A lower bound worked in full for AsH⁻ at 2.6 Å, (5e, 4o)

The bond is stretched from 1.55 to 2.6 Å. H is the Coulomb Hamiltonian of 5 electrons in the 4 natural orbitals of a ²B₁ CASSCF/def2-SVP solution, with 15 inner orbitals (8 a₁, 1 a₂, 3 b₁, 3 b₂) kept full.

Orbitals (C2v labels; main atomic weights):
1 (b₂): As 4pπ
2 (a₁): σ; H 1s 60%, As 4p 39%
3 (b₁): As 4pπ
4 (a₁): σ*; As 4p 60%, H 1s 39%

With E_pq = Σ_σ a†_pσ a_qσ, and leaving out the constant energy of the nuclei and inner orbitals, H = Σ h_pq E_pq + ½ Σ (pq|rs)(E_pq E_rs − δ_qr E_ps). The integrals below, rounded to whole millihartrees (mEh), define this finite model, whose lower bounds say nothing about the continuum. Those not related to them by permutation symmetry are zero.
h₁₁ = −1198, h₂₂ = −1194, h₃₃ = −1202, h₄₄ = −1106, h₂₄ = −75
(11|11) = 371, (22|22) = 388, (33|33) = 376, (44|44) = 371, (11|22) = 238, (11|33) = 330, (11|44) = 277, (22|33) = 239, (22|44) = 364, (33|44) = 278
(12|12) = 8, (13|13) = 22, (14|14) = 14, (23|23) = 8, (24|24) = 137, (34|34) = 14
(11|24) = 67, (12|14) = 10, (22|24) = −92, (23|34) = 10, (24|33) = 68, (24|44) = −51

Enclose its lowest doublet energy E by a trial state and a certificate short enough to check.

Energy bounds are rounded outwards (lower ones down, upper ones up), and floors on eigenvalues and the certificate's constant are rounded down. Gaps come from the printed energies.

The determinant Φ with occupations |2210⟩ has E₀ = 2h₁₁ + 2h₂₂ + h₃₃ + (11|11) + (22|22) + 4(11|22) + 2(11|33) + 2(22|33) − 2(12|12) − (13|13) − (23|23) = −3183. These orthogonal functions have its spin:
E₄₂²Φ/2, with coupling to Φ (24|24) = 137, lies −2h₂₂ + 2h₄₄ − (22|22) + (44|44) − 4(11|22) + 4(11|44) − 2(22|33) + 2(33|44) + 2(12|12) − 2(14|14) + (23|23) − (34|34) = 375 above it
E₃₂E₄₃Φ, with squared norm 2 and coupling to Φ −h₂₄ − 2(11|24) + (12|14) − (22|24) + 2(23|34) − (24|33) = −5
On Φ and these, H − E₀ has the lower triangle [0; 137, 375; −5, −76, 231]. The coefficients 1, −0.34, −0.06 give E ≤ −3183 − 51.4792/1.1228 ≤ −3228.84. Full CI, which is numerically exact, gives E ≤ −3230.313, so the correlation energy E₀ − E is 47.313 mEh.

On 5 electrons, H is a sum over pairs of K = (h + h′)/4 + v, where h and h′ act on the pair's two electrons and v is their repulsion. A doublet has on average 4 singlet and 6 triplet pairs. Each costs at least K's lowest eigenvalue for its spin (the D condition). The normalized pair 11 has 2×(−1198)/4 + 371 = −228.0, and 12 has (−1198 − 1194)/4 + 238 ± 8. Here are K's blocks, as rounded lower triangles, each with a floor on its eigenvalues that was proved by exact elimination.
Singlet 11, 22, 24, 33, 44: [−228.0; 8.0, −209.0; 14.1, −156.6, −74.0; 22.0, 8.0, 14.1, −225.0; 14.0, 137.0, −98.6, 14.0, −182.0] ≥ −348.5
Singlet 12, 14: [−352.0; 58.3, −285.0] ≥ −385.8
Singlet 13: −248.0
Singlet 23, 34: [−352.0; 59.3, −285.0] ≥ −386.7
Triplet 12, 14: [−368.0; 38.3, −313.0] ≥ −387.7
Triplet 13: −292.0
Triplet 23, 34: [−368.0; −39.3, −313.0] ≥ −388.5
Triplet 24: −348.0
So E ≥ −4×386.7 − 6×388.5 = −3877.8, a gap of 1369% of the correlation energy.

Holes give the Q condition. The full shell has the Fock elements F₁₁ = −1198 + 371 + 2×238 − 8 + 2×330 − 22 + 2×277 − 14 = 819, F₂₂ = −1194 + 388 + 2×238 − 8 + 2×239 − 8 + 2×364 − 137 = 723, F₃₃ = −1202 + 376 + 2×330 − 22 + 2×239 − 8 + 2×278 − 14 = 824, F₄₄ = −1106 + 371 + 2×277 − 14 + 2×364 − 137 + 2×278 − 14 = 938 and F₂₄ = 32, and the energy tr(h + F) = −1396. Its 3 holes have −F for h and the same repulsion, and form 1.5 singlet and 1.5 triplet pairs.
Singlet 11, 22, 24, 33, 44: [−448.0; 8.0, −335.0; 14.1, −152.7, −329.5; 22.0, 8.0, 14.1, −448.0; 14.0, 137.0, −94.8, 14.0, −567.0] ≥ −634.0
Singlet 12, 14: [−525.0; 61.0, −587.5] ≥ −624.8
Singlet 13: −469.5
Singlet 23, 34: [−526.5; 62.0, −589.0] ≥ −627.2
Triplet 12, 14: [−541.0; 41.0, −615.5] ≥ −633.7
Triplet 13: −513.5
Triplet 23, 34: [−542.5; −42.0, −617.0] ≥ −635.9
Triplet 24: −603.5
So E ≥ −1396 − 1.5×634.0 − 1.5×635.9 ≥ −3300.9, a gap of 149%.

Subtracting squares first does better. Let γ_pq = ⟨E_pq⟩ and Γ_pq,rs = Σ_στ ⟨a†_pσ a†_qτ a_sτ a_rσ⟩ = Γ_qp,sr = Γ_rs,pq in a real state, so that ⟨H⟩ = Σ h_pq γ_pq + ½ Σ (pr|qs) Γ_pq,rs. ‖B‖² is ⟨B†B⟩ summed over any spin components, and P†_pq = a†_p↑a†_q↓ + a†_q↑a†_p↓ (one term if p = q).
s₁ = ‖P†₂₂ − 0.74P†₂₄ + 0.43P†₄₄‖² = 2.2801 − 1.5476γ₂₂ − 0.7325γ₄₄ + 2.1164γ₂₄ + 0.5Γ₂₂,₂₂ + 0.5476Γ₂₄,₂₄ + 0.5476Γ₂₄,₄₂ + 0.09245Γ₄₄,₄₄ − 1.48Γ₂₂,₂₄ + 0.43Γ₂₂,₄₄ − 0.6364Γ₂₄,₄₄
s₂ = ‖P†₂₄ + 0.59P†₂₂ + 0.35P†₄₄‖² = 2.4706 − 1.3481γ₂₂ − 1.1225γ₄₄ − 1.88γ₂₄ + 0.17405Γ₂₂,₂₂ + Γ₂₄,₂₄ + Γ₂₄,₄₂ + 0.06125Γ₄₄,₄₄ + 1.18Γ₂₂,₂₄ + 0.2065Γ₂₂,₄₄ + 0.7Γ₂₄,₄₄
s₃ = ‖P†₁₃‖² = 2 − γ₁₁ − γ₃₃ + Γ₁₃,₁₃ + Γ₁₃,₃₁
s₄ = ‖P†₁₁ − 0.97P†₃₃‖² = 1.9409 − γ₁₁ − 0.9409γ₃₃ + 0.5Γ₁₁,₁₁ + 0.47045Γ₃₃,₃₃ − 0.97Γ₁₁,₃₃
s₅ = ‖E₂₁ + 0.71E₁₄ + 0.27E₄₁ + 0.15E₁₂‖² = 1.0729γ₁₁ + 0.0225γ₂₂ + 0.5041γ₄₄ + 0.213γ₂₄ + 1.0225Γ₁₂,₂₁ + 0.577Γ₁₄,₄₁ + 0.3Γ₁₁,₂₂ + 1.501Γ₁₁,₂₄ + 0.3834Γ₁₁,₄₄ + 0.753Γ₁₂,₄₁
s₆ = ‖E₂₃ + 0.67E₃₄ + 0.29E₄₃ + 0.1E₃₂‖² = 0.01γ₂₂ + 1.0841γ₃₃ + 0.4489γ₄₄ + 0.134γ₂₄ + 1.01Γ₂₃,₃₂ + 0.533Γ₃₄,₄₃ + 0.2Γ₂₂,₃₃ + 0.714Γ₂₃,₃₄ + 1.398Γ₂₄,₃₃ + 0.3886Γ₃₃,₄₄
s₇ = ‖P†₃₃ + 0.97P†₁₁‖² = 1.9409 − 0.9409γ₁₁ − γ₃₃ + 0.47045Γ₁₁,₁₁ + 0.5Γ₃₃,₃₃ + 0.97Γ₁₁,₃₃
s₈ = ‖E₁₄ − 0.73E₂₁ + 0.31E₁₂ − 0.12E₄₁‖² = 0.5473γ₁₁ + 0.0961γ₂₂ + γ₄₄ + 0.62γ₂₄ + 0.629Γ₁₂,₂₁ + 1.0144Γ₁₄,₄₁ − 0.4526Γ₁₁,₂₂ − 1.5344Γ₁₁,₂₄ − 0.24Γ₁₁,₄₄ + 0.7952Γ₁₂,₄₁
s₉ = ‖E₃₄ − 0.59E₂₃ − 0.24E₄₃ − 0.02E₃₂‖² = 0.0004γ₂₂ + 0.4057γ₃₃ + γ₄₄ − 0.04γ₂₄ + 0.3485Γ₂₃,₃₂ + 1.0576Γ₃₄,₄₃ + 0.0236Γ₂₂,₃₃ + 0.2432Γ₂₃,₃₄ − 1.1704Γ₂₄,₃₃ − 0.48Γ₃₃,₄₄

In ⟨H⟩ − 189.6s₁ − 15s₂ − 38.5s₃ − 38.2s₄ − 22s₅ − 23s₆ − 58.8s₇ − 3s₈ − 3s₉, these coefficients change:
constant: −2.2801×189.6 − 2.4706×15 − 2×38.5 − 1.9409×38.2 − 1.9409×58.8 ≥ −734.64
γ₁₁: −1198 + 38.5 + 38.2 − 1.0729×22 + 0.9409×58.8 − 0.5473×3 ≈ −1091.22
γ₂₂: −1194 + 1.5476×189.6 + 1.3481×15 − 0.0225×22 − 0.01×23 − 0.0961×3 − 0.0004×3 ≈ −881.37
γ₃₃: −1202 + 38.5 + 0.9409×38.2 − 1.0841×23 + 58.8 − 0.4057×3 ≈ −1094.91
γ₄₄: −1106 + 0.7325×189.6 + 1.1225×15 − 0.5041×22 − 0.4489×23 − 3 − 3 ≈ −977.7
γ₂₄: −150 − 2.1164×189.6 + 1.88×15 − 0.213×22 − 0.134×23 − 0.62×3 + 0.04×3 ≈ −532.58
Γ₁₁,₁₁: 185.5 − 0.5×38.2 − 0.47045×58.8 ≈ 138.74
Γ₁₂,₂₁: 8 − 1.0225×22 − 0.629×3 ≈ −16.38
Γ₁₃,₁₃: 330 − 38.5 = 291.5
Γ₁₃,₃₁: 22 − 38.5 = −16.5
Γ₁₄,₄₁: 14 − 0.577×22 − 1.0144×3 ≈ −1.74
Γ₂₂,₂₂: 194 − 0.5×189.6 − 0.17405×15 ≈ 96.59
Γ₂₃,₃₂: 8 − 1.01×23 − 0.3485×3 ≈ −16.28
Γ₂₄,₂₄: 364 − 0.5476×189.6 − 15 ≈ 245.18
Γ₂₄,₄₂: 137 − 0.5476×189.6 − 15 ≈ 18.18
Γ₃₃,₃₃: 188 − 0.47045×38.2 − 0.5×58.8 ≈ 140.63
Γ₃₄,₄₃: 14 − 0.533×23 − 1.0576×3 ≈ −1.43
Γ₄₄,₄₄: 185.5 − 0.09245×189.6 − 0.06125×15 ≈ 167.05
Γ₁₁,₂₂: 8 − 0.3×22 + 0.4526×3 ≈ 2.76
Γ₁₁,₂₄: 20 − 1.501×22 + 1.5344×3 ≈ −8.42
Γ₁₁,₃₃: 22 + 0.97×38.2 − 0.97×58.8 ≈ 2.02
Γ₁₁,₄₄: 14 − 0.3834×22 + 0.24×3 ≈ 6.29
Γ₁₂,₄₁: 20 − 0.753×22 − 0.7952×3 ≈ 1.05
Γ₂₂,₂₄: −184 + 1.48×189.6 − 1.18×15 ≈ 78.91
Γ₂₂,₃₃: 8 − 0.2×23 − 0.0236×3 ≈ 3.33
Γ₂₂,₄₄: 137 − 0.43×189.6 − 0.2065×15 ≈ 52.37
Γ₂₃,₃₄: 20 − 0.714×23 − 0.2432×3 ≈ 2.85
Γ₂₄,₃₃: 20 − 1.398×23 + 1.1704×3 ≈ −8.64
Γ₂₄,₄₄: −102 + 0.6364×189.6 − 0.7×15 ≈ 8.16
Γ₃₃,₄₄: 14 − 0.3886×23 + 0.48×3 ≈ 6.5
Sharing each, unrounded, among its equal moments gives new integrals, and a new K.
Singlet 11, 22, 24, 33, 44: [−268.14; 2.76, −247.51; −5.95, −38.35, −201.42; 2.02, 3.33, −6.11, −266.20; 6.29, 52.37, −88.38, 6.50, −154.74] ≥ −271.62
Singlet 12, 14: [−271.53; 0.95, −241.97] ≥ −271.57
Singlet 13: at least −271.54
Singlet 23, 34: [−271.34; 2.85, −241.58] ≥ −271.62
Triplet 12, 14: [−238.77; −0.10, −238.49] ≥ −238.81
Triplet 13: at least −238.54
Triplet 23, 34: [−238.79; 0.00, −238.72] ≥ −238.80
Triplet 24: at least −237.77
So E ≥ −734.64 − 4×271.62 − 6×238.81 = −3253.98, a gap of 50%, and with the short trial state −3253.98 ≤ E ≤ −3228.84.

What each square buys, with the weights optimized afresh each time:
square | E ≥ with those up to it | E ≥ with all but it
s₁ | −3359.5 | −3798
s₂ | −3336.1 | −3288.3
s₃ | −3329.9 | −3289.2
s₄ | −3325.7 | −3289.6
s₅ | −3321.9 | −3321.4
s₆ | −3305.5 | −3320.0
s₇ | −3259.2 | −3305.4
s₈ | −3255.6 | −3259.2
s₉ | −3253.0 | −3255.6

A semidefinite program over all squares of aa, a†a† and a†a (DQG) certifies −3232.55 (a gap of 4.7%, in 0.02 s). Adding T1 and T2′, the sums of two squares of cubic operators whose three-electron terms cancel, gives −3230.315 (within 0.002 mEh).